Certifying the spin gap of a Möbius ladder with 4 rungs in the attractive Hubbard model

The eight sites have one orbital each, and the 12 bonds are 1–2–…–8, 1–5, 1–8, 2–6, 3–7 and 4–8. The Hamiltonian is H = −t Σ hᵢⱼ + U Σ nᵢ↑nᵢ↓, where hᵢⱼ = Σσ (c†ᵢσ cⱼσ + h.c.) hops along a bond. Here t = −1 and U = −4, so energies are in units of |t|.

For four electrons in this finite lattice model, E(S) is the lowest energy with total spin S. Which spin lies lowest, and by how much?

Bounds are rounded outwards (lower ones down, upper ones up). Gaps and percentages come from the rounded numbers.

The one-electron levels are −2.414 (twice), −1, 0.414 (twice), 1 (twice) and 3, so four free electrons close a shell below a gap of 1.414. Lieb's theorem for attraction gives a singlet ground state, but not the size of the gap.

S | multiplets | free electrons | E(S) ≤ (numerical eigenvector)
0 | 336 | −9.66 | −12.858
1 | 378 | −8.24 | −10.492
2 | 70 | −5.41 | −5.414

The trial states suggest Δ = E(1) − E(0) ≈ 2.366, but a positive lower bound on Δ needs a lower bound on E(1) above −12.858. We minimize ⟨H⟩ over moments for which ⟨A†B⟩ is a positive semidefinite matrix, and verify the dual solution in interval arithmetic. The sector enters as ⟨A†Z⟩ = 0 for Z = Σnᵢ − 4 and the total Sᶻ − S and S⁺, which annihilate a multiplet's top state. Operators that lead to an impossible sector are set to annihilate the state. Moments are averaged over the 16 permutations of the sites that preserve H. Rung 0 draws A and B from 1, cᵢσ, nᵢ, nᵢ↑nᵢ↓, cᵢ↑cᵢ↓ and the spins Sᵢ, and each later rung adds a family, all together with adjoints, spin-rotated images and i ↔ j.

rung | added | moments | seconds | E(0) ≥ | E(1) ≥ | Δ ≥ | Δ ≤
0 | – | 26 and 43 | 0.07 | −17.657 | −12.243 | 0.615 | 7.165
1 | nᵢ↓cᵢ↑ on the 8 sites | 34 and 59 | 0.07 | −13.359 | −11.344 | 1.514 | 2.867
2 | c†ⱼ↓cᵢ↑cᵢ↓ on the 12 bonds | 72 and 134 | 0.1 | −13.315 | −11.152 | 1.706 | 2.823
3 | nᵢcⱼ↑ on the 12 bonds | 132 and 251 | 0.3 | −12.988 | −10.762 | 2.096 | 2.496
4 | c†c and cc on all 28 pairs (the D, Q and G conditions) | 204 and 433 | 1.0 | −12.934 | −10.505 | 2.353 | 2.442
5 | c†ₖ↓cᵢ↑cᵢ↓ on the 16 pairs i, k two bonds apart | 289 and 605 | 3.2 | −12.917 | −10.502 | 2.356 | 2.425
6 | nᵢcₖ↑ on the 16 pairs i, k two bonds apart | 333 and 698 | 3.6 | −12.903 | −10.501 | 2.357 | 2.411
7 | Sᶻᵢcⱼ↑ + S⁻ᵢcⱼ↓ on the 12 bonds | 445 and 938 | 7.0 | −12.891 | −10.499 | 2.359 | 2.399

Rung 0 is the first to prove Δ > 0, and the last bracket is 1.7% as wide as the expected gap. For the other spins, a certified diagonalization gives E(2) ≥ −5.415. So the ground state is a singlet, and these bounds put every other spin at least 2.359 higher. Here the sectors are small enough for verified Cholesky factorizations of H − E. With the numerical eigenvectors they give −12.8584 ≤ E(0) ≤ −12.8583 and −10.4929 ≤ E(1) ≤ −10.4928, so 2.3654 ≤ Δ ≤ 2.3656. The differences of each rung's two lower bounds, 2.015, 2.163, 2.226, 2.429, 2.415, 2.402 and 2.392 from rung 1 on, are only estimates. At rung 7, a rotation-invariant mixture with only ⟨S²⟩ ≥ 2 has 445 moments and gives E(1) ≥ −11.425, a loss of 0.926. Keeping Sᶻ = 1 but dropping the condition on S⁺ gives −10.499, with no loss at these digits.

Some uncertified moments at rung 7, beside the symmetry-averaged trial states', are:

moment | S = 0, optimum | S = 0, trial | S = 1, optimum | S = 1, trial
⟨Sᶻ₁⟩ | 0.000 | 0.000 | 0.125 | 0.125
⟨h₁₂⟩ | −0.626 | −0.627 | −0.707 | −0.709
⟨h₁₅⟩ | −0.804 | −0.814 | −0.476 | −0.476
electrons per orbital at −2.414 | 1.718 | 1.730 | 1.424 | 1.425
electrons per orbital at −1.000 | 0.228 | 0.210 | 0.914 | 0.916
electrons per orbital at 0.414 | 0.086 | 0.084 | 0.052 | 0.051
electrons per orbital at 1.000 | 0.065 | 0.065 | 0.054 | 0.053

For other values of U the first rungs give these lower bounds on Δ.

U | E(0) ≤ | E(1) ≤ | difference | rung 1 | rung 2 | rung 3 | rung 4 | rung 5 | rung 6 | rung 7
−8 | −18.664 | −13.789 | 4.875 | 3.539 | 3.834 | 4.446 | 4.842 | 4.844 | 4.846 | 4.854
−2 | −10.928 | −9.184 | 1.744 | 1.354 | 1.458 | 1.634 | 1.741 | 1.742 | 1.742 | 1.742
1 | −9.212 | −7.910 | 1.302 | 1.225 | 1.243 | 1.270 | 1.300 | 1.301 | 1.301 | 1.301
2 | −8.863 | −7.654 | 1.209 | 1.010 | 1.039 | 1.112 | 1.206 | 1.207 | 1.207 | 1.208
4 | −8.368 | −7.302 | 1.066 | 0.656 | 0.686 | 0.831 | 1.057 | 1.057 | 1.059 | 1.061
8 | −7.829 | −6.938 | 0.891 | 0.240 | 0.263 | 0.475 | 0.872 | 0.872 | 0.873 | 0.876
16 | −7.396 | −6.658 | 0.738 | −0.102 | −0.086 | 0.167 | 0.706 | 0.707 | 0.709 | 0.713